²²Ne in the p1/2–s1/2–d5/2 shell model with a contact force, spin 2

²²Ne is modelled as four protons and six neutrons outside an inert ¹²C core, in the finite basis of the orbits 0p1/2, 1s1/2 and 0d5/2 at ε = 0, 3.1 and 3.9 MeV. They interact only through the contact force −C b³ δ(r₁ − r₂), for oscillator orbitals of length b, with C = 100 MeV for pairs of isospin 0 and 80 MeV for isospin 1. Bound E, the lowest of the 925 levels with spin I = 2 and either parity.

Bounds are rounded outwards (lower ones down, upper ones up). Gaps come from the printed numbers.

Diagonal elements of the interaction V, in MeV:
p1/2–p1/2, J = 0, 1: −2.12, −2.65
p1/2–s1/2, J = 0, 1: −2.91, −1.94 (T = 0) and 0, −0.78 (T = 1)
p1/2–d5/2, J = 2, 3: −3.70, −2.12 (T = 0) and 0, −1.27 (T = 1)
s1/2–s1/2, J = 0, 1: −3.25, −4.07
s1/2–d5/2, J = 2, 3: −0.79, −1.98 (T = 0) and −0.95, 0 (T = 1)
d5/2–d5/2, J = 0…5: −4.00, −2.71, −0.91, −1.52, −0.38, −2.38
Between J = 0 pairs in p1/2, s1/2, d5/2, V ≈ [−2.12, −1.16, −2.57; −1.16, −3.25, −1.37; −2.57, −1.37, −4.00].

Average over all determinants of protons (p1/2)² (s1/2)², neutrons (p1/2)² (s1/2)² (d5/2)². Pair counts times means of the unrounded V, isospin 0 then 1, are 3·(−2.6456) + 3·(−2.1165) for p1/2–p1/2, 4·(−2.1826) + 12·(−0.5820) for p1/2–s1/2, 2·(−2.7778) + 6·(−0.7408) for p1/2–d5/2, 3·(−4.0676) + 3·(−3.2540) for s1/2–s1/2, 2·(−1.4881) + 6·(−0.3968) for s1/2–d5/2 and 1·(−0.8000) for d5/2–d5/2. With Σε = 20.2, this centroid, taken without regard to spin, is −47.92.

H is the sum over 45 pairs of V + (ε₁ + ε₂)/9, whose lowest eigenvalues, with their (J, T), are at least −6.147 (0⁺, 1), −4.789 (1⁺, 0), −3.271 (2⁻, 0), −2.609 (1⁺, 0) and −2.566 (0⁻, 0). So E ≥ 45·(−6.147) ≥ −276.62. By Yang's bound one pair state holds at most 10·12/(2·20) = 3 pairs, so filling the multiplets gives E ≥ 9·(−6.147) + 9·(−4.789) + 15·(−3.271) + 9·(−2.609) + 3·(−2.566) ≥ −178.67.

Minimizing ⟨H⟩ over two-body density matrices that obey necessary conditions gives a lower bound. Coupled to good angular momentum, the matrix has 30 entries, with ⟨I²⟩ = 6 (which fixes the spin only on average) and ⟨T²⟩ ≥ 2. D, Q and G require ⟨O†O⟩ ≥ 0 for O = aa, a†a† and a†a, and T1 and T2 require ⟨O†O + OO†⟩ ≥ 0 for a†a†a† and a†a†a, in blocks labelled by the rank, parity and isospin of O. Where a row's optimum clearly violates a block not yet imposed, one is named. The last row gives up isospin averaging, to fix exactly Z = 4 valence protons.
conditions | blocks, largest size | E ≥ | gap | violated eigenvalue | time
D | 16, 3 | −212.24 | 4864% | G(1⁺, 0): −6.4 | 10 ms
DQ | 32, 3 | −199.78 | 4488% | G(0⁻, 0): −4.0 | 20 ms
DG | 36, 3 | −61.86 | 321% | Q(1⁺, 0): −0.10 | 30 ms
DQG | 52, 3 | −61.22 | 302% | T2(5/2⁺, 1/2): −0.22 | 40 ms
+T1 | 75, 8 | −59.51 | 250% | T2(5/2⁺, 1/2): −0.11 | 70 ms
+T2 | 102, 24 | −55.79 | 138% | – | 0.2 s
+sharp Z | 110, 48 | −54.37 | 95% | – | 0.8 s
From above, diagonalization in the better parity sector (2,279 states, 0.1 s) gives −51.23. So −54.37 ≤ E ≤ −51.23 MeV, with the lower bound from the +sharp Z row, whose own certificate isn't printed. Gaps to that upper bound are shares of 3.31 MeV, the trial state's gain below the centroid.

In the trial state, the DQG certificate's squares make up its gap of 9.99 MeV (G 72%, D 19%, Q 9%). Of its 20 G blocks, these matter most. Listed, from unrounded values, are the lowest eigenvalue at the DQ optimum, the MeV lost if the block is dropped, its squares' value in the trial state, and the main transitions in its leading square.
block | eigenvalue | loss | value | transitions
(3⁺, 0) | −2.44 | 5.1 | 2.26 | 76% d5/2→d5/2, 21% d5/2→s1/2
(1⁺, 1) | −1.79 | 4.0 | 1.63 | 53% s1/2→s1/2, 29% d5/2→d5/2, 18% p1/2→p1/2
(1⁺, 0) | −4.00 | 2.6 | 0.37 | 61% p1/2→p1/2, 30% d5/2→d5/2, 9% s1/2→s1/2
(3⁻, 0) | −2.44 | 1.3 | 1.01 | 75% d5/2→p1/2, 25% p1/2→d5/2
(2⁺, 0) | −2.44 | 1.2 | 0.73 | 72% d5/2→s1/2, 24% s1/2→d5/2
(1⁻, 0) | −4.00 | 0.49 | 0.09 | 69% s1/2→p1/2, 31% p1/2→s1/2
(0⁻, 1) | −1.00 | 0.31 | 0.18 | 76% s1/2→p1/2, 24% p1/2→s1/2
(2⁻, 0) | −2.44 | 0.24 | 0.46 | 89% d5/2→p1/2, 11% p1/2→d5/2

The orbits' occupations (uncertified), and the number of pairs in the fullest J = 0 isotriplet:
optimum | p1/2 | s1/2 | d5/2 | pairs
DQ | 2.00 | 2.00 | 6.00 | 29.50
DQG | 3.24 | 2.55 | 4.21 | 3.44
+T1 | 3.47 | 2.50 | 4.03 | 3.44
+T2 | 3.58 | 3.32 | 3.09 | 3.06
diagonalization | 3.75 | 3.53 | 2.72 | 2.88

The lowest level of each of these spins, with the same H, has these two lower bounds and upper bound:
I | DQG | +T2, proton number fixed exactly | E ≤
0 | −61.82 | −55.22 | −54.86
2 | −61.22 | −54.37 | −51.23
4 | −59.77 | −52.09 | −50.29
6 | −57.25 | −47.87 | −43.83
8 | −53.34 | −41.23 | −39.52
10 | −47.71 | −28.46 | −27.82
Above the I = 0 level, I = 2 lies at 0.49 to 3.99, I = 4 lies at 2.77 to 4.93 and I = 6 lies at 6.99 to 11.39 MeV, and I = 8 and 10 lie above it too. A mixture of the I = 0 and 8 trial states has the same ⟨I²⟩ as I = 2 and an energy of at most −53.58, so no further positivity condition could lift that spin's bound above that energy.